An electron in a layer with an electric field and a magnetic field: hypervirial bounds

In effective atomic units, H = −½ d²/dz² + 10z + 2(z − 0.5)² acts in the 1D continuum region 0 < z < 1, with ψ = 0 on both walls. The electric force is 10, towards the left wall. A magnetic field B = 2 lies in the plane of the walls, and the momentum along them centres its parabola at z = 0.5. Use moments of the density to locate E, the lowest level, and its force on the wall at z = R = 1, meaning −∂E/∂R at fixed potential.

Bounds, including intermediate ones, are rounded outwards (lower ones down, upper ones up), and the e at which the search starts is rounded down. Gaps come from the printed numbers.

With z = x and e = 2E, u = ψ obeys −u″ + Qu = eu, where Q = 1 + 16x + 4x². Let ∫u² dx = 1 and w = u′(1)². For g(0) = 0, the commutator with g∂ + ∂g gives ⟨Dg⟩ = g(1)w, where Dg = ½g‴ + 2(e − Q)g′ − Q′g. So
  g = x: w = 2e − 2 − 48⟨x⟩ − 16⟨x²⟩
  g = x²: w = 4e⟨x⟩ − 4⟨x⟩ − 80⟨x²⟩ − 24⟨x³⟩
  g = x³: w = 6e⟨x²⟩ + 3 − 6⟨x²⟩ − 112⟨x³⟩ − 32⟨x⁴⟩
  g = x⁴: w = 8e⟨x³⟩ + 12⟨x⟩ − 8⟨x³⟩ − 144⟨x⁴⟩ − 40⟨x⁵⟩
  g = x⁵: w = 10e⟨x⁴⟩ + 30⟨x²⟩ − 10⟨x⁴⟩ − 176⟨x⁵⟩ − 48⟨x⁶⟩
  g = x⁶: w = 12e⟨x⁵⟩ + 60⟨x³⟩ − 12⟨x⁵⟩ − 208⟨x⁶⟩ − 56⟨x⁷⟩
  g = x⁷: w = 14e⟨x⁶⟩ + 105⟨x⁴⟩ − 14⟨x⁶⟩ − 240⟨x⁷⟩ − 64⟨x⁸⟩
If Dg > 0 inside and g(1) ≤ 0, the two sides have opposite signs, so no level has that e. Dg is linear in e, so checking two energies excludes all between. The windows below are placed knowing the levels, from local-energy bounds.

Since 0.5 + 8z + 2z² ≥ 0.5, and the lowest level without it is at least 4.934, E ≥ 5.434. The search therefore starts at e = 10.

g = 2x − 10x² + 12x³ − 5x⁴ has g(1) = −1 and
  Dg = e(4 − 40x + 72x² − 40x³) + 32 − 116x + 696x² − 1064x³ + 336x⁴ + 200x⁵.
At e = 10 that is 72 − 516x + 1416x² − 1464x³ + 336x⁴ + 200x⁵, which stays above 8 on 0 < x < 1, coming closest near x = 0.33.
At e = 12 that is 80 − 596x + 1560x² − 1544x³ + 336x⁴ + 200x⁵, which stays above 2.3 on 0 < x < 1, coming closest near x = 0.35.
This excludes 10 ≤ e ≤ 12.

g = x − 3x² − 6x³ + 23x⁴ − 23x⁵ + 8x⁶ has g(1) = 0 and
  Dg = e(2 − 12x − 36x² + 184x³ − 230x⁴ + 96x⁵) − 20 + 240x − 430x² + 1040x³ − 2890x⁴ + 3032x⁵ − 560x⁶ − 448x⁷.
At e = 12 that is 4 + 96x − 862x² + 3248x³ − 5650x⁴ + 4184x⁵ − 560x⁶ − 448x⁷, which stays above 3.9 on 0 < x < 1, coming closest near x = 0.
At e = 16 that is 12 + 48x − 1006x² + 3984x³ − 6570x⁴ + 4568x⁵ − 560x⁶ − 448x⁷, which stays above 0.46 on 0 < x < 1, coming closest near x = 0.35.
This excludes 12 ≤ e ≤ 16.

g = x − 35x² + 129x³ − 115x⁴ − 82x⁵ + 161x⁶ − 59x⁷ has g(1) = 0 and
  Dg = e(2 − 140x + 774x² − 920x³ − 820x⁴ + 1932x⁵ − 826x⁶) + 385 − 1288x − 450x² − 3028x³ + 7057x⁴ + 17100x⁵ − 28726x⁶ + 5144x⁷ + 3776x⁸.
At e = 29 that is 443 − 5348x + 21996x² − 29708x³ − 16723x⁴ + 73128x⁵ − 52680x⁶ + 5144x⁷ + 3776x⁸, which stays above 0.76 on 0 < x < 1, coming closest near x = 0.65.
At e = 31 that is 447 − 5628x + 23544x² − 31548x³ − 18363x⁴ + 76992x⁵ − 54332x⁶ + 5144x⁷ + 3776x⁸, which stays above 1.5 on 0 < x < 1, coming closest near x = 0.67.
This excludes 29 ≤ e ≤ 31.

Local-energy bounds show that the lowest level is the only one between e = 16 and 29, with the next Δ ≈ 30.3 higher. For each degree of g, linear programs extend chains of excluded windows inwards from those two values until the steps become small, each aimed part of the way to the known level and checked exactly. On what is left, any g with g(1) = 1 puts w between the extremes of Dg.
degree | new windows | e ≥ | e ≤ | gap/Δ | w ≥ | w ≤ | seconds
4 | 0 | 16 | 29 | 0.43 | 0 | 28 | 0.06
6 | 7 | 17.9 | 22.9 | 0.17 | 9.3 | 16.2 | 0.2
8 | 12 | 19.26 | 19.82 | 0.018 | 10.90 | 11.70 | 0.3
10 | 13 | 19.533 | 19.629 | 0.0032 | 11.29 | 11.43 | 0.3
12 | 16 | 19.5663 | 19.5702 | 1.3e-4 | 11.3368 | 11.3423 | 0.4
14 | 15 | 19.568609 | 19.568703 | 3.1e-6 | 11.34002 | 11.34017 | 0.6
The best of these give 9.784304 ≤ E ≤ 9.784352, and the force w/(2R³) = w/2 lies between 5.670010 and 5.670085.

The eigenfunction has e ≈ 19.57, ⟨x⟩ ≈ 0.4572 and ⟨x²⟩ ≈ 0.2407 (uncertified), so the first relation reads w ≈ 39.14 − 2.00 − 21.95 − 3.85 ≈ 11.3.